The third gap of the optical superlattice −1.5 cos 4x − 1.5 cos 6x + cos 8x

An atom on the infinite line has H = −d²/dx² + V with V = −1.5 cos 4x − 1.5 cos 6x + cos 8x, of period π, in recoil units. Bound the gap between bands 3 and 4.

Bounds are rounded outwards (lower ones down, upper ones up). Percentages, and bounds on the gap for this V, come from the printed numbers.

V is even, so by Floquet theory gap n lies between the levels aₙ and bₙ that grow out of cos nx and sin nx. Here they are a₃ and b₃, of antiperiod π. Subdividing the period proves V ≥ v = −2.07, against −4 from the amplitudes alone.

a₃ is the second level among cos x, cos 3x, cos 5x, …, where
V cos x = −0.75 cos 3x − 1.5 cos 5x − 0.25 cos 7x + 0.5 cos 9x
V cos 3x = −0.75 cos x − 0.75 cos 3x + 0.5 cos 5x − 0.75 cos 7x − 0.75 cos 9x + 0.5 cos 11x
V cos 5x = −1.5 cos x + 0.5 cos 3x − 0.75 cos 9x − 0.75 cos 11x + 0.5 cos 13x
Twice the mean of f(H − E)g, for f and g up to cos 5x, is the matrix

  [1 − E, −0.75, −1.5]
  [−0.75, 8.25 − E, 0.5]
  [−1.5, 0.5, 25 − E]

At E = 8.302 its pivots in Gaussian elimination (exact in sign) are −7.30, 0.0250 and −0.0830. As two are negative, min–max gives a₃ < 8.302. On the omitted waves H − E ≥ q² + v − E, where q ≥ 7 is the wave number. So the Schur complement is at least the matrix minus Σ uuᵀ/(q² + v − E), with u each wave's column of couplings. For the lower bound take E = 8.277:

omitted | u | denominator
cos 7x | (−0.25, −0.75, 0) | 49 − 2.07 − 8.277 = 38.653
cos 9x | (0.5, −0.75, −0.75) | 81 − 2.07 − 8.277 = 70.653
cos 11x | (0, 0.5, −0.75) | 121 − 2.07 − 8.277 = 110.653
cos 13x | (0, 0, 0.5) | 169 − 2.07 − 8.277 = 158.653

The entries that change are
(1, 1): −7.277 − 0.0625/38.653 − 0.25/70.653 ≈ −7.282155
(1, 2): −0.75 − 0.1875/38.653 + 0.375/70.653 ≈ −0.749543
(1, 3): −1.5 + 0.375/70.653 ≈ −1.494692
(2, 2): −0.027 − 0.5625/38.653 − 0.5625/70.653 − 0.25/110.653 ≈ −0.051773
(2, 3): 0.5 − 0.5625/70.653 + 0.375/110.653 ≈ 0.495428
(3, 3): 16.723 − 0.5625/70.653 − 0.5625/110.653 − 0.25/158.653 ≈ 16.708379

The pivots become −7.28, 0.0254 and 0.403. As only one is negative, a₃ ≥ 8.277.

b₃ is the second level among sin x, sin 3x, sin 5x, …, where
V sin x = 0.75 sin 3x − 1.25 sin 7x + 0.5 sin 9x
V sin 3x = 0.75 sin x + 0.75 sin 3x − 0.5 sin 5x − 0.75 sin 7x − 0.75 sin 9x + 0.5 sin 11x
V sin 5x = −0.5 sin 3x − 0.75 sin 9x − 0.75 sin 11x + 0.5 sin 13x
Up to sin 5x the matrix is

  [1 − E, 0.75, 0]
  [0.75, 9.75 − E, −0.5]
  [0, −0.5, 25 − E]

At E = 9.798 its pivots are −8.80, 0.0159 and −0.487. As two are negative, b₃ < 9.798. For the lower bound take E = 9.768:

omitted | u | denominator
sin 7x | (−1.25, −0.75, 0) | 49 − 2.07 − 9.768 = 37.162
sin 9x | (0.5, −0.75, −0.75) | 81 − 2.07 − 9.768 = 69.162
sin 11x | (0, 0.5, −0.75) | 121 − 2.07 − 9.768 = 109.162
sin 13x | (0, 0, 0.5) | 169 − 2.07 − 9.768 = 157.162

The entries that change are
(1, 1): −8.768 − 1.5625/37.162 − 0.25/69.162 ≈ −8.813660
(1, 2): 0.75 − 0.9375/37.162 + 0.375/69.162 ≈ 0.730195
(1, 3): 0 + 0.375/69.162 ≈ 0.005422
(2, 2): −0.018 − 0.5625/37.162 − 0.5625/69.162 − 0.25/109.162 ≈ −0.043560
(2, 3): −0.5 − 0.5625/69.162 + 0.375/109.162 ≈ −0.504698
(3, 3): 15.232 − 0.5625/69.162 − 0.5625/109.162 − 0.25/157.162 ≈ 15.217123

The pivots become −8.81, 0.0169 and 0.203. As only one is negative, b₃ ≥ 9.768.

So 1.466 ≤ b₃ − a₃ ≤ 1.521. With other numbers of waves in each sector:

waves | a₃ | b₃ | uncertainty/gap | time
2 | [8.273, 8.327] | [9.765, 9.814] | 6.9% | 3 ms
3 | [8.277, 8.302] | [9.768, 9.798] | 3.7% | 2 ms
4 | [8.278, 8.290] | [9.7693, 9.7791] | 1.5% | 2 ms
5 | [8.2786, 8.2811] | [9.7696, 9.7716] | 0.30% | 1 ms
6 | [8.278675, 8.278687] | [9.76964908, 9.76964988] | 0.00086% | 2 ms

The gap therefore lies in [1.49096208, 1.49097488].

Perturbatively, a₃ − b₃ is about twice the amplitude for scattering from wave number −3 to 3. Keeping only forward steps:
−3 → 3: −0.75
Twice that is about −1.50, which is 1.01 times the true value.

Changing one amplitude:

amplitude of cos 8x | a₃ − b₃
−1 | [−1.48, −1.47]
0 | [−1.49, −1.48]
0.5 | [−1.49, −1.48]
1 | [−1.50, −1.49]
2 | [−1.50, −1.49]
3 | [−1.50, −1.49]